The ground-state spin of Fe₆Mn as a three-bladed propeller of triangles

Site 1 is Mn³⁺ (s = 2); sites 2…7 are Fe³⁺ (s = 5/2). H = Σ J Sᵢ·Sⱼ over 9 bonds (model values, cm⁻¹):
J = 50 on 2–3, 4–5, 6–7
J = 20 on 1–2, 1–3, 1–4, 1–5, 1–6, 1–7
Without diagonalizing, which total spin from 0 to 17 has the least energy E(S)? M is the total Sᶻ.

Bounds are rounded outwards (lower ones down, upper ones up). Differences and the percentage come from the printed bounds.

Lieb–Mattis fails on the loop 1–2–3–1, with its 3 antiferromagnetic bonds. A best collinear state turns 2, 4, 6 down and frustrates 1–3, 1–5, 1–7, for an energy −1537.5 + 2×300 = −937.5 and |M| = 2.

S(A) sums the spins on the sites A, and a ⊗ b → c gives the sizes of two spins and of their sum. In a coupled state Sᵢ acts as gᵢS(A) (projection theorem), with g = 1 at first. Joining A to B adds the energy K times the product S(A)·S(B), where K = Σ J gᵢgⱼ over the bonds between them:
  S₆ with S₇, 5/2 ⊗ 5/2 → 1: product (2 − 8.75 − 8.75)/2 = −7.75, K = 50, energy −387.5; g scales by 1/2 and 1/2.
  S₁ with S(6,7), 2 ⊗ 1 → 1: product (2 − 6 − 2)/2 = −3, K = 2×20×(1/2) = 20, energy −60; g scales by (6 − 3)/2 = 3/2 and −1/2.
  S₂ with S₃, 5/2 ⊗ 5/2 → 0: product (0 − 8.75 − 8.75)/2 = −8.75, K = 50, energy −437.5.
  S(1,6,7) with S₄, 1 ⊗ 5/2 → 5/2: product (8.75 − 2 − 8.75)/2 = −1, K = 20×(3/2) = 30, energy −30; g scales by (2 − 1)/8.75 = 4/35 and 31/35.
  S(1,4,6,7) with S₅, 5/2 ⊗ 5/2 → 0: product (0 − 8.75 − 8.75)/2 = −8.75, K = 20×(6/35) + 50×(31/35) = 334/7, energy −417.5.
So min E ≤ −387.5 − 60 − 437.5 − 30 − 417.5 = −1332.5, with S = 0. DMRG finds nothing lower, which leaves E(0) ≤ −1332.5. Any sector with a lower bound above that is out.

Split H − 90M into solvable pieces, whose minima add up to a lower bound. M′ is a piece's own M:
  30 S₂·S₃ − 60M′ is least at 5/2 ⊗ 5/2 → 1: 30×(−7.75) − 60×1 = −292.5; likewise S₄·S₅ and S₆·S₇
  10 S(1,2,3)² − 30M′ is least at spin 1: 10×2 − 30×1 = −10; likewise S(1,4,5)² and S(1,6,7)²
Bonds in several pieces get their full J: 30 + 20 = 50 on 2–3 (and bonds equivalent by symmetry). The pieces' fields total 3×30 = 90 on 1; 60 + 30 = 90 on 2…7. Subtract the squares' s(s+1) terms, 705. The sum is −3×292.5 − 3×10 − 705 = −1612.5, so at M = S, E(S) ≥ −1612.5 + 90S. That reaches −1332.5 at S ≈ 3.11, and excludes S ≥ 4.

A moment bound minimizes ⟨H⟩ requiring only ⟨O†O⟩ ≥ 0 for spin polynomials O of a given degree (at degree 3, scalars and vectors on connected sites), and that S² acts as S(S+1) in the moments used. Optimality adds two facts about a sector's lowest state: ⟨[H, Sᵢ·Sⱼ×Sₖ]⟩ = 0, and ⟨[O, [H, O]]⟩ ≥ 0 for O = Σ c Sᵢ·Sⱼ. Certified bounds on E(S) (costs are for S = 0), with a dash where one wasn't run:
S | multiplets | degree 1 (3 moments, <0.1 s) ≥ | degree 2 (20, <0.1 s) ≥ | + optimality (20, <0.1 s) ≥ | + degree 3 (52, 0.7 s) ≥ | trial ≤
0 | 475 | −1382.6 | −1349.2 | −1349.2 | −1349.2 | −1332.5
1 | 1365 | −1377.4 | −1339.2 | −1339.2 | −1338.6 | −1322.4
2 | 2085 | −1352.6 | −1312.6 | – | – | –
3 | 2555 | −1310.8 | – | – | – | –
The spins not listed are already excluded.

Degree 1 removes S = 3; degree 2 removes S = 2; optimality removes none; degree 3 removes none. E(0) is enclosed to 16.7 cm⁻¹ (1.3% of 1332.5). The bounds don't decide between S = 0 and 1. The trial energy for S = 1 is 10.1 cm⁻¹ above that for 0, and E(1) is enclosed to 16.2. The collinear 2 is ruled out.

Uncertified, symmetrized ⟨Sᵢ·Sⱼ⟩ at S = 0 in the last relaxation (trial state in brackets), for one bond of each symmetry class: −1.00 (−1.00) on 1–2, −8.19 (−8.08) on 2–3.